Two-sided bounds on the three lowest ³D levels of the two-electron ion with Z = 1.5

Two electrons move in continuous space around a fixed nucleus of charge 1.5. In atomic units,
H = p₁²/2 + p₂²/2 − 1.5/r₁ − 1.5/r₂ + 1/r₁₂.
The ³D sector has L = 2, even parity and antisymmetry in the positions of 1 and 2. Its continuum starts at E∞ = −1.125, the 1s energy of the one-electron ion. Enclose its lowest levels E₁ ≤ E₂ ≤ E₃, relative to the binding energies Bₖ = E∞ − Eₖ.

Bounds and the final ranges are rounded outwards (lower ends down, upper ends up). Gaps, shortfalls and percentages in the text come from the printed numbers, unless stated otherwise.

Dropping the repulsion. Removing the positive term 1/r₁₂ lowers every level and leaves the hydrogenic energies −1.125/n₁² − 1.125/n₂², of which those with both particles above 1s lie in the continuum. So E₁ ≥ −1.250000 (1s3d), E₂ ≥ −1.195313 (1s4d), E₃ ≥ −1.170000 (1s5d) and E₄ ≥ −1.156250 (1s6d). These products are antisymmetrized. The radial functions begin 1s ∝ exp(−1.5r), 3d ∝ r² exp(−0.5r), 4d ∝ r²(1 − 0.125r) exp(−0.375r), 5d ∝ r²(1 − 0.2r + 0.00857r²) exp(−0.3r) and 6d ∝ r²(1 − 0.25r + (1/56)r² − 3.72e-4r³) exp(−0.25r).

Bazley's projection. Part of the repulsion can be put back: summed over the lowest j of these states, Cauchy–Schwarz gives 1/r₁₂ ≥ Σ |m⟩(D⁻¹)ₘₙ⟨n| with Dₘₙ = ⟨m|r₁₂|n⟩. For 1s3d, 1s4d, 1s5d and 1s6d,
D ≈ [7.07, −2.24, −0.874, −0.512; −2.24, 14.0, −4.10, −1.61; −0.874, −4.10, 23.0, −6.33; −0.512, −1.61, −6.33, 34.0],
D⁻¹ ≈ [0.153, 0.0288, 0.0126, 0.00600; 0.0288, 0.0821, 0.0178, 0.00764; 0.0126, 0.0178, 0.0500, 0.0103; 0.00600, 0.00764, 0.0103, 0.0318],
whose diagonal keeps 92%, 88%, 84% and 76% of their mean repulsions 0.166, 0.0935, 0.0598 and 0.0416. Adding such a matrix, unrounded, to the j energies and diagonalizing gives the bounds below, for some of the j tried. States left out keep their energies, and are named in brackets where they set a bound.
j | up to | E₁ ≥ | E₂ ≥ | E₃ ≥ | E₄ ≥
1 | 1s3d | −1.195313 (1s4d) | −1.170000 (1s5d) | −1.156250 (1s6d) | −1.147960 (1s7d)
2 | 1s4d | −1.170000 (1s5d) | −1.156250 (1s6d) | −1.147960 (1s7d) | −1.142579 (1s8d)
3 | 1s5d | −1.156250 (1s6d) | −1.147960 (1s7d) | −1.142579 (1s8d) | −1.138912
4 | 1s6d | −1.147960 (1s7d) | −1.142579 (1s8d) | −1.139031 | −1.138889 (1s9d)
5 | 1s7d | −1.142579 (1s8d) | −1.139031 | −1.138889 (1s9d) | −1.136250 (1s10d)
11 | 1s13d | −1.139031 | −1.132873 | −1.130740 (1s14d) | −1.130031
12 | 1s14d | −1.139031 | −1.132873 | −1.130031 | −1.130000 (1s15d)
13 | 1s15d | −1.139031 | −1.132873 | −1.130031 | −1.129395 (1s16d)
14 | 1s16d | −1.139031 | −1.132873 | −1.130031 | −1.128893 (1s17d)
15 | 1s17d | −1.139031 | −1.132873 | −1.130031 | −1.128490

Temple and Lehmann. Take the bound on E₄ as ρ = −1.12849. No level lies between E₃ and ρ, so (H − E₃)(H + 1.12849) ≥ 0. Any ψ with ⟨H⟩ < −1.12849 and variance σ² then gives E₃ ≥ ⟨H⟩ − σ²/(−1.12849 − ⟨H⟩). Temple's bound uses the third Rayleigh–Ritz function, and Lehmann's the function that maximizes the right-hand side, among
ψ = [w₂²P(Ω) + w₁w₂P(Ω − 2) + w₁²P(Ω − 4)] exp(−1.5r₁ − 0.077r₂) + [w₂²P(Ω − 2) + w₁w₂P(Ω − 3)] exp(−1.2r₁ − 1.2r₂) − (1 ↔ 2),
where wⱼ = xⱼ + iyⱼ, and each P(n) is any polynomial of degree n in r₁, r₂, r₁₂ (absent for n < 0). For φ = w₂² exp(−1.5r₁ − 0.077r₂), with θᵢ the angle at particle i,
Hφ/φ ≈ −1.1280 − 1.269/r₂ + 1/r₁₂,
[H, r₁₂]φ/φ ≈ −4/r₁₂ + 1.5 cos θ₁ + 0.077 cos θ₂ + 2w₁/(w₂r₁₂),
so a factor 1 + 0.5r₁₂ cancels φ's pole at r₁₂ = 0. In ψ the exchange term adds a node there, which changes that factor to 1 + 0.25r₁₂. The table gives the Ritz upper bound, that function's variance, the two lower bounds, and the gap from Lehmann to Ritz.
Ω | terms | Ritz | σ² | Temple | Lehmann | gap/B₃ | seconds
1 | 4 | −0.0086 | 0.422 | – | – | – | 0.03
2 | 12 | −1.12952 | 1.53e-6 | −1.1311 | −1.13032 | 0.16 | 0.09
3 | 28 | −1.12987 | 2.26e-6 | −1.1316 | −1.13006 | 0.038 | 0.2
4 | 57 | −1.129981 | 2.02e-6 | −1.1314 | −1.130053 | 0.014 | 0.4
5 | 103 | −1.130001 | 1.055e-6 | −1.13070 | −1.130034 | 0.0066 | 0.9
6 | 171 | −1.130003 | 4.05e-7 | −1.13028 | −1.130027 | 0.0048 | 2
7 | 265 | −1.130003 | 1.364e-7 | −1.130094 | −1.130022 | 0.0038 | 7
Up to Ω = 1 the Ritz value exceeds −1.12849, so no lower bound is given. Interval arithmetic certifies −1.130022 ≤ E₃ ≤ −1.130003, and the upper bound gives the scale B₃ ≈ 0.005003.

A certificate of 10 terms:
ψ = (1 − 0.222r₂ − 0.00194r₁₂ + 0.00945r₂² + 0.0000911r₂r₁₂ − 0.000101r₂³ + 0.000000000096r₁r₂² − 0.000000947r₂²r₁₂) w₂² exp(−1.5r₁ − 0.077r₂) + (−0.959r₂ + 0.564r₁) w₂² exp(−1.2r₁ − 1.2r₂) − (1 ↔ 2)
has ⟨H⟩ ≈ −1.1290856 and σ² ≈ 5.80e-7. Subtracting 5.80e-7/0.0005956 gives E₃ ≥ −1.130060, which is 0.011 B₃ short of the upper bound. Refitting without each term in turn, with unrounded coefficients, multiplies the shortfall by 1.1, 1.6, 1.1, 2.8, 1.1, 5.2, 1.0, 1.2, 1.0, 1.0. With so few terms the bound is still weaker than Bazley's −1.130031.

Uncertified moments of three trial functions for E₃, where a cusp is the mean logarithmic slope of ψ at contact:
function | Ritz, Ω = 2 | Lehmann, Ω = 2 | Ritz, Ω = 7
⟨r₁⟩ = ⟨r₂⟩ | 47.32 | 47.08 | 34.97
⟨r₁₂⟩ | 93.65 | 93.17 | 68.95
⟨1/r₁₂⟩ | 0.01264 | 0.01175 | 0.02002
cusp in r₁ (Kato's value: −1.5) | −1.500 | −1.500 | −1.500

Level 2. The lower bound on E₃, rounded down, now serves as ρ = −1.13003, with
ψ = [w₂²P(Ω) + w₁w₂P(Ω − 2) + w₁²P(Ω − 4)] exp(−1.5r₁ − 0.096r₂) + [w₂²P(Ω − 2) + w₁w₂P(Ω − 3)] exp(−1.2r₁ − 1.2r₂) − (1 ↔ 2). Its first term has Hφ/φ ≈ −1.1296 − 1.212/r₂ + 1/r₁₂.
Ω | terms | Ritz | σ² | Temple | Lehmann | gap/B₂ | seconds
1 | 4 | −1.13219 | 3.51e-6 | −1.1339 | −1.1335 | 0.17 | 0.02
2 | 12 | −1.13268 | 4.86e-6 | −1.1346 | −1.13294 | 0.033 | 0.05
3 | 28 | −1.132801 | 4.36e-6 | −1.1344 | −1.132894 | 0.012 | 0.1
4 | 57 | −1.132817 | 2.34e-6 | −1.13366 | −1.132866 | 0.0063 | 0.3
5 | 103 | −1.132819 | 9.30e-7 | −1.13316 | −1.132858 | 0.0050 | 0.7
6 | 171 | −1.132819 | 2.86e-7 | −1.13293 | −1.132848 | 0.0037 | 2
7 | 265 | −1.1328196 | 7.50e-8 | −1.132847 | −1.132833 | 0.0017 | 6
So −1.132833 ≤ E₂ ≤ −1.1328196, and the upper bound gives the scale B₂ ≈ 0.007820.

A certificate of 9 terms:
ψ = (r₂ + 0.018r₁₂ − 0.024r₂² − 0.014r₁r₂ + 0.014r₁r₁₂ − 0.00026r₁₂² − 0.00029r₂³ + 0.00039r₁r₂² − 0.00039r₁r₂r₁₂) w₂² exp(−1.5r₁ − 0.096r₂) − (1 ↔ 2)
has ⟨H⟩ ≈ −1.1311643 and σ² ≈ 1.973e-6. Subtracting 1.973e-6/0.0011343 gives E₂ ≥ −1.132904, which is 0.011 B₂ short of the upper bound. Refitted without each term in turn, the shortfall grows by factors of 3.8, 1.1, 1.5, 1.1, 1.1, 1.2, 1.5, 1.2, 1.2. With so few terms the bound is still weaker than Bazley's −1.132873.

What mattered for E₂. With the space at Ω = 5 restricted in one way at a time, the unrounded bounds lie this far from the unrounded Ritz value at Ω = 7, in units of B₂:
restriction | terms | Ritz above | Lehmann below
full space | 103 | 6.8e-5 | 0.0049
without exp(−1.2r₁ − 1.2r₂) | 80 | 3.2e-4 | 0.0055
no r₁₂ in P | 46 | 5.0e-4 | 0.0093
even powers of r₁₂ in P | 65 | 2.1e-4 | 0.0060
P linear in r₁₂ | 75 | 7.0e-5 | 0.0049
P quadratic in r₁₂ | 91 | 6.8e-5 | 0.0049
only the factor w₂² | 76 | 7.8e-5 | 0.0050
exact cusps for each factor and exponential | 80 | 0.046 | 0.0058

Level 1. The lower bound on E₂, rounded down, now serves as ρ = −1.13284, with
ψ = [w₂²P(Ω) + w₁w₂P(Ω − 2) + w₁²P(Ω − 4)] exp(−1.5r₁ − 0.28r₂) + [w₂²P(Ω − 2) + w₁w₂P(Ω − 3)] exp(−1.2r₁ − 1.2r₂) − (1 ↔ 2). Its first term has Hφ/φ ≈ −1.1642 − 0.66/r₂ + 1/r₁₂.
Ω | terms | Ritz | σ² | Temple | Lehmann | gap/B₁ | seconds
0 | 1 | −1.132 | 3.17e-4 | – | – | – | 0.01
1 | 4 | −1.1376 | 5.30e-5 | −1.149 | −1.1452 | 0.55 | 0.01
2 | 12 | −1.13866 | 2.40e-5 | −1.1428 | −1.13962 | 0.069 | 0.05
3 | 28 | −1.13886 | 7.15e-6 | −1.1401 | −1.13901 | 0.011 | 0.1
4 | 57 | −1.138899 | 1.48e-6 | −1.13915 | −1.138914 | 0.0011 | 0.3
5 | 103 | −1.1389035 | 1.94e-7 | −1.138936 | −1.1389048 | 9.4e-5 | 0.8
6 | 171 | −1.13890392 | 2.19e-8 | −1.1389076 | −1.13890406 | 1.0e-5 | 2
7 | 265 | −1.138903962 | 2.10e-9 | −1.13890431 | −1.138903981 | 1.4e-6 | 8
Up to Ω = 0 the Ritz value exceeds −1.13284, so no lower bound is given. At Ω = 2, by the unrounded values, Lehmann gives up about 1.4e-4 in ⟨H⟩ to cut σ² from 2.40e-5 to 6.21e-6. So −1.138903981 ≤ E₁ ≤ −1.138903962, and the upper bound gives the scale B₁ ≈ 0.01390.

A certificate of 8 terms:
ψ = (1 + 0.14r₂ + 0.068r₁₂ − 0.013r₁r₂ + 0.013r₁r₁₂ − 0.0034r₁₂² + 0.00087r₂³ + 0.000063r₁₂³) w₂² exp(−1.5r₁ − 0.28r₂) − (1 ↔ 2)
has ⟨H⟩ ≈ −1.138809 and σ² ≈ 2.25e-6. Subtracting 2.25e-6/0.005969 gives E₁ ≥ −1.13919, which is 0.021 B₁ short of the upper bound. Refitted without each term in turn, the shortfall grows by factors of 4.8, 3.2, 2.4, 3.0, 3.0, 1.7, 16, 1.5. With so few terms the bound is still weaker than Bazley's −1.139031.

Where the slack in E₁ is. By quadrature, each range of the larger distance holds these shares of the Ritz function's probability and variance:
max(r₁, r₂) | probability at Ω = 5 | σ² at Ω = 2 | σ² at Ω = 5
below 0.3 | < 0.1% | < 0.1% | < 0.1%
0.3 to 3 | < 0.1% | 46.0% | 38.1%
3 to 20 | 50.2% | 45.7% | 47.7%
20 to 50 | 49.6% | 8.2% | 10.7%
above 50 | 0.2% | 0.1% | 3.5%

Bazley's slack. At j = 15, with an eigenvector of about 0.748 1s4d − 0.527 1s5d − 0.378 1s3d + 0.14 1s6d + …, the bound E₁ ≥ −1.139031 falls short of the best upper bound by 0.0091 B₁. By the unrounded bounds, adding the single state 2s3d recovers 0.57% of the shortfall, 2p3p 18% and 3s3d 0.032%. These gains needn't add, and these states together recover 19%.

What follows. Far out, the outer electron feels −0.5/r, so B = 0.125/ν² defines an effective quantum number ν. One unit of energy is about 27.211 eV, and the approximate values come from the lower ends. The last 3 columns show how far each lower bound falls short of the best upper one, divided by that level's scale.
k | Bₖ | ≈ Bₖ in eV | ν | no repulsion | Bazley | Lehmann
1 | 0.013903962 to 0.013903981 | 0.378 | 2.9983 to 2.9984 | 8.0 | 0.0091 | 1.4e-6
2 | 0.0078196 to 0.0078330 | 0.213 | 3.994 to 3.999 | 8.0 | 0.0068 | 0.0017
3 | 0.005003 to 0.005022 | 0.136 | 4.989 to 4.999 | 8.0 | 0.0056 | 0.0038